A rational local energy for a Coulomb-plus-linear potential in three dimensions

(a) A particle in three dimensions has H = −∇² + V with V = r + 1/r (ħ²/2m = 1). E₀ is its lowest energy with angular momentum ℓ = 2. Bound E₀ by Barta's inequality, with a polynomial factor in the positive function, and by a trial state.
(b) As in (a), with V = 4r + 1/r.
(c) As in (a), with V = 9r + 1/r.

Bounds are rounded outwards (lower ones down, upper ones up). Gaps and percentages come from the rounded numbers as printed.

(a) Writing ψ = r²Yf(r), with Y a spherical harmonic, makes f a radial function in 7 dimensions, with ∇²f = f″ + 6f′/r and weight r⁶.

If f > 0 and U = Hf/f, the energy of any gf is ∫f²(g′² + Ug²) with the same weight, so E₀ ≥ inf U.

Take f = φ = e^(−r). Then
  f′/φ = −1
  ∇²f/φ = 1 − 6/r
  U = r − 1 + 7/r
  r(U − 17/4) = r² − 21r/4 + 7 = (r − 21/8)² + 7/64 ≥ 0
so E₀ ≥ 17/4 = 4.25.

Take f = (1 + 3r/2)φ with φ = e^(−3r/2). Then
  f′/φ = −9r/4
  ∇²f/φ = 27r/8 − 63/4
  U = (3r²/2 − 19r/8 + 69/4 + 1/r)/(1 + 3r/2)
  r(3r + 2)(U − 87/20) = 3r³ − 89r²/5 + 129r/5 + 2 = (r − 3)²(3r + 1/5) + 1/5 ≥ 0
so E₀ ≥ 87/20 = 4.35.

Take f = (1 − r + 5r²/6)φ with φ = e^(−11r/6). It is positive, as 5r²/6 − r + 1 = (5/6)(r − 3/5)² + 7/10. Then
  f′/φ = −55r²/36 + 7r/2 − 17/6
  ∇²f/φ = 605r²/216 − 671r/36 + 1069/36 − 17/r
  U = (5r³/6 − 821r²/216 + 737r/36 − 1105/36 + 18/r)/(1 − r + 5r²/6)
  r(5r² − 6r + 6)(U − 2123/468) = 5r⁴ − 1774r³/39 + 5852r²/39 − 2748r/13 + 108 = (r − 3)²[5(r − 302/195)² + 56/7605] + 5r²/39 ≥ 0
so E₀ ≥ 2123/468 > 4.5363.

Upper bound. The mean energy of any trial state is at least E₀. The state f = e^(−a²r²/2) has ⟨rⁿ⁺²⟩/⟨rⁿ⟩ = (n + 7)/(2a²) and ⟨r⟩ = 16/(5√π·a), and kinetic energy 7a²/2. So ⟨H⟩ = 7a²/2 + 16/(5√π·a) + 16a/(15√π), which has a minimum near a = 0.609, and a = 3/5 gives E₀ ≤ 63/50 + 16/(3√π) + 16/(25√π) < 4.6301.

So 4.5363 ≤ E₀ ≤ 4.6301, a gap of 3.6% of the height above the bottom of the well (2.63). Numerically (uncertified) E₀ ≈ 4.62645. On the same scale the lower bounds 4.2500, 4.3500 and 4.5363 miss it by 14%, 11% and 3.4%, and the upper by 0.14%.

(b) Take f = φ = e^(−2r). Then
  f′/φ = −2
  ∇²f/φ = 4 − 12/r
  U = 4r − 4 + 13/r
  r(U − 52/5) = 4r² − 72r/5 + 13 = 4(r − 9/5)² + 1/25 ≥ 0
so E₀ ≥ 52/5 = 10.4.

Take f = (1 + 2r)φ with φ = e^(−2r). Then
  f′/φ = −4r
  ∇²f/φ = 8r − 28
  U = (8r² − 4r + 30 + 1/r)/(1 + 2r)
  r(2r + 1)(U − 85/8) = 8r³ − 101r²/4 + 155r/8 + 1 = (r − 8/5)²(8r + 7/20) + 3r/200 + 13/125 ≥ 0
so E₀ ≥ 85/8 = 10.625.

Take f = (1 − 5r/3 + 8r²/3)φ with φ = e^(−3r). It is positive, as 8r²/3 − 5r/3 + 1 = (8/3)(r − 5/16)² + 71/96. Then
  f′/φ = −8r² + 31r/3 − 14/3
  ∇²f/φ = 24r² − 95r + 259/3 − 28/r
  U = (32r³/3 − 92r²/3 + 305r/3 − 88 + 29/r)/(1 − 5r/3 + 8r²/3)
  r(8r² − 5r + 3)(U − 133/12) = 32r⁴ − 542r³/3 + 4325r²/12 − 1189r/4 + 87 = (r − 2)²[32(r − 79/96)² + 23/288] + 5r/12 ≥ 0
so E₀ ≥ 133/12 > 11.083.

Upper bound, from the last function. Averaging over the normalized φ², ⟨rⁿ⁺¹⟩/⟨rⁿ⟩ = (n + 7)/6, so ⟨1/r⟩ = 1, ⟨r⟩ = 7/6, ⟨r²⟩ = 14/9, ⟨r³⟩ = 7/3, ⟨r⁴⟩ = 35/9 and ⟨r⁵⟩ = 385/54. Then
  norm = ⟨64r⁴/9 − 80r³/9 + 73r²/9 − 10r/3 + 1⟩ = 2240/81 − 560/27 + 1022/81 − 35/9 + 1 = 1348/81
  kinetic = ⟨64r⁴ − 496r³/3 + 1633r²/9 − 868r/9 + 196/9⟩ = 2240/9 − 3472/9 + 22862/81 − 3038/27 + 196/9 = 4424/81
  potential = ⟨256r⁵/9 − 320r⁴/9 + 356r³/9 − 200r²/9 + 109r/9 − 10/3 + 1/r⟩ = 49280/243 − 11200/81 + 2492/27 − 2800/81 + 763/54 − 10/3 + 1 = 65149/486
and E₀ ≤ (4424/81 + 65149/486)/(1348/81) = 91693/8088 < 11.337.

So 11.083 ≤ E₀ ≤ 11.337, a gap of 3.5% of the height above the bottom of the well (7.31). Numerically (uncertified) E₀ ≈ 11.3106. On the same scale the lower bounds 10.400, 10.625 and 11.083 miss it by 12%, 9.4% and 3.1%, and the upper by 0.36%.

(c) Take f = φ = e^(−2r). Then
  f′/φ = −2
  ∇²f/φ = 4 − 12/r
  U = 9r − 4 + 13/r
  r(U − 88/5) = 9r² − 108r/5 + 13 = 9(r − 6/5)² + 1/25 ≥ 0
so E₀ ≥ 88/5 = 17.6.

Take f = (1 + 3r)φ with φ = e^(−3r). Then
  f′/φ = −9r
  ∇²f/φ = 27r − 63
  U = (27r² − 18r + 66 + 1/r)/(1 + 3r)
  r(3r + 1)(U − 18) = 27r³ − 72r² + 48r + 1 = 27r(r − 4/3)² + 1 ≥ 0
so E₀ ≥ 18.

Take f = (1 − 9r/4 + 4r²)φ with φ = e^(−4r). It is positive, as 4r² − 9r/4 + 1 = 4(r − 1/2)² + 7r/4. Then
  f′/φ = −16r² + 17r − 25/4
  ∇²f/φ = 64r² − 196r + 144 − 75/(2r)
  U = (36r³ − 337r²/4 + 209r − 585/4 + 77/(2r))/(1 − 9r/4 + 4r²)
  r(16r² − 9r + 4)(U − 753/40) = 144r⁴ − 3191r³/5 + 40217r²/40 − 6603r/10 + 154 = (r − 2/3)²[144(r − 31/20)² + r/5 + 319/600] + 1/270 ≥ 0
so E₀ ≥ 753/40 > 18.82.

Upper bound, from the last function. Averaging over the normalized φ², ⟨rⁿ⁺¹⟩/⟨rⁿ⟩ = (n + 7)/8, so ⟨1/r⟩ = 4/3, ⟨r⟩ = 7/8, ⟨r²⟩ = 7/8, ⟨r³⟩ = 63/64, ⟨r⁴⟩ = 315/256 and ⟨r⁵⟩ = 3465/2048. Then
  norm = ⟨16r⁴ − 18r³ + 209r²/16 − 9r/2 + 1⟩ = 315/16 − 567/32 + 1463/128 − 63/16 + 1 = 1339/128
  kinetic = ⟨256r⁴ − 544r³ + 489r² − 425r/2 + 625/16⟩ = 315 − 1071/2 + 3423/8 − 2975/16 + 625/16 = 121/2
  potential = ⟨144r⁵ − 162r⁴ + 2137r³/16 − 117r²/2 + 353r/16 − 9/2 + 1/r⟩ = 31185/128 − 25515/128 + 134631/1024 − 819/16 + 2471/128 − 9/2 + 4/3 = 432301/3072
and E₀ ≤ (121/2 + 432301/3072)/(1339/128) < 19.24.

So 18.82 ≤ E₀ ≤ 19.24, a gap of 3.2% of the height above the bottom of the well (13.2). Numerically (uncertified) E₀ ≈ 19.178. On the same scale the lower bounds 17.60, 18.00 and 18.82 miss it by 12%, 8.9% and 2.7%, and the upper by 0.47%.